16 + 7 unequal charges on the sphere S³ with the logarithmic repulsion −ln r

23 classical particles lie on the unit sphere in ℝ⁴: 16 of kind A with charge q = 1 and 7 of kind B with charge q = 6. A pair at chord distance r has the energy qq′ times −ln r. Enclose the lowest total energy E₀.

Bounds are rounded outwards (lower ones down, upper ones up). Unless stated otherwise, gaps come from the printed bounds, and shares of the gap are rounded so that they add up.

With t = x·y = 1 − r²/2, two unit charges have f(t) = −½ ln(2 − 2t). The zonal polynomials of S³ are P₁ = t, P₂ = (4t² − 1)/3, P₃ = 2t³ − t, P₄ = (16t⁴ − 12t² + 1)/5, … By the addition theorem, Σ_ij z_i z_j P_k(t_ij) ≥ 0 for any weights z.

First take z = q. Then any h = Σ c_k P_k ≤ f with c₁, c₂, … ≥ 0 gives E₀ ≥ [3364c₀ − 268h(1)]/2, as Σq = 58 and Σq² = 268. That is the Delsarte–Yudin problem for M = 841/67 ≈ 12.552 equal particles. If their low multipoles vanished, a particle's partners would have Σ t^j = M⟨t^j⟩ − 1, with the uniform average ⟨t^j⟩, that is −1, 2.1381, −1, 0.569, … The best h of degree m touches f at the nodes t of their Gauss or Radau rule, with weights w, and proves 134 Σ w f. The table uses the unrounded t and w.
m | t (w) | f(t) | lower bound
1 | −0.087 (11.55) | −0.3881 | −600.8
2 | −1 (2.03), 0.108 (9.52) | −0.6931, −0.2895 | −557.9
3 | −0.635 (4.29), 0.237 (7.26) | −0.5923, −0.2110 | −545.96

A single h touches f at the same t for all pairs, whatever their charges. Instead give pairs of the kinds a and b their own h_ab = c_ab + Σ G_k[a, b] P_k ≤ f. If the matrices G_k are positive semidefinite, each multipole term T_k = ½ Σ_ij q_i q_j G_k[a_i, a_j] P_k(t_ij) is nonnegative, and E is a constant plus Σ_pairs qq′(f − h_ab) + Σ T_k. A certificate of degree 4, checked in interval arithmetic, is
h_AA = −0.26676 + 0.6321 P₁ + 0.3018 P₂ + 0.171 P₃ + 0.0748 P₄
h_AB = −0.27481 + 0.5858 P₁ + 0.2302 P₂ + 0.0825 P₃ + 0.0118 P₄
h_BB = −0.28851 + 0.5429 P₁ + 0.1756 P₂ + 0.0399 P₃ + 0.0019 P₄
The G_k pass an exact positivity test, with determinants 5.5×10⁻⁶, 4.0×10⁻⁶, 1.7×10⁻⁵, 2.9×10⁻⁶. The constant is qq′c_ab for each pair, less ½q² Σ_k G_k[a, a] for each particle:
E₀ ≥ 120 × (−0.26676) + 672 × (−0.27481) + 756 × (−0.28851) − 8 × 1.1797 − 126 × 0.7603 = −540.03248.

Semidefinite programs give the best certificates. The middle columns are the dual optimum's nearest shell with at least 0.05 partners, as t (partners), and are uncertified.
degree | A around A | A around B | B around B | lower bound | seconds
1 | 0.047 (15) | −0.045 (16) | −0.145 (6) | −599.5 | 0.06
2 | 0.32 (13.37) | 0.173 (12.37) | 0.003 (5.25) | −555.7 | 0.1
4 | 0.665 (6.77) | 0.331 (8.89) | 0.055 (4.74) | −540.00 | 0.2
5 | 0.693 (5.87) | 0.361 (8.11) | 0.052 (4.81) | −539.15 | 0.2
6 | 0.715 (5.47) | 0.389 (6.65) | 0.061 (4.93) | −538.542 | 0.2
10 | 0.721 (5.51) | 0.388 (6.2) | 0.065 (5.04) | −538.511 | 0.4
18 | 0.721 (5.51) | 0.388 (6.2) | 0.065 (5.04) | −538.511 | 0.7

The best of 800 numerical descents has its nearest pairs in these ranges (up to four in a row).
pairs | t (partners) | energy of all such pairs
A around A | 0.8 to 0.74 (2.13), 0.67 to 0.63 (0.75), 0.57 (0.25), 0.39 to 0.38 (0.5) | −34.329
A around B | 0.43 to 0.25 (8.86), −0.01 to −0.04 (0.86), −0.14 to −0.22 (1.29), −0.29 to −0.32 (0.86) | −198.503
B around B | 0.11 to 0.06 (4), −0.63 to −0.69 (2) | −305.133
So −538.511 ≤ E₀ ≤ −537.965. Relative to the correlation energy (the 151.0 saved over random positions), the gap is 5.3% with a single h of degree 3, and with matrices 41% at degree 1, 12% at 2, 1.3% at 4, 0.78% at 5, 0.38% at 6, 0.36% at 10 and 0.36% at 18.

From unrounded values, the last gap comes from f − h on AA pairs (26%), T₃ (20%), T₆ (18%), f − h on AB pairs (16%) and other terms, each no larger (20% in all). In the degree-18 certificate, the top eigenvectors of G₁, G₂, …, times the charges, weight a B 5.48, 4.34, 2.6, 0.66, −0.88, −1.49 times as much as an A, against the charge ratio 6.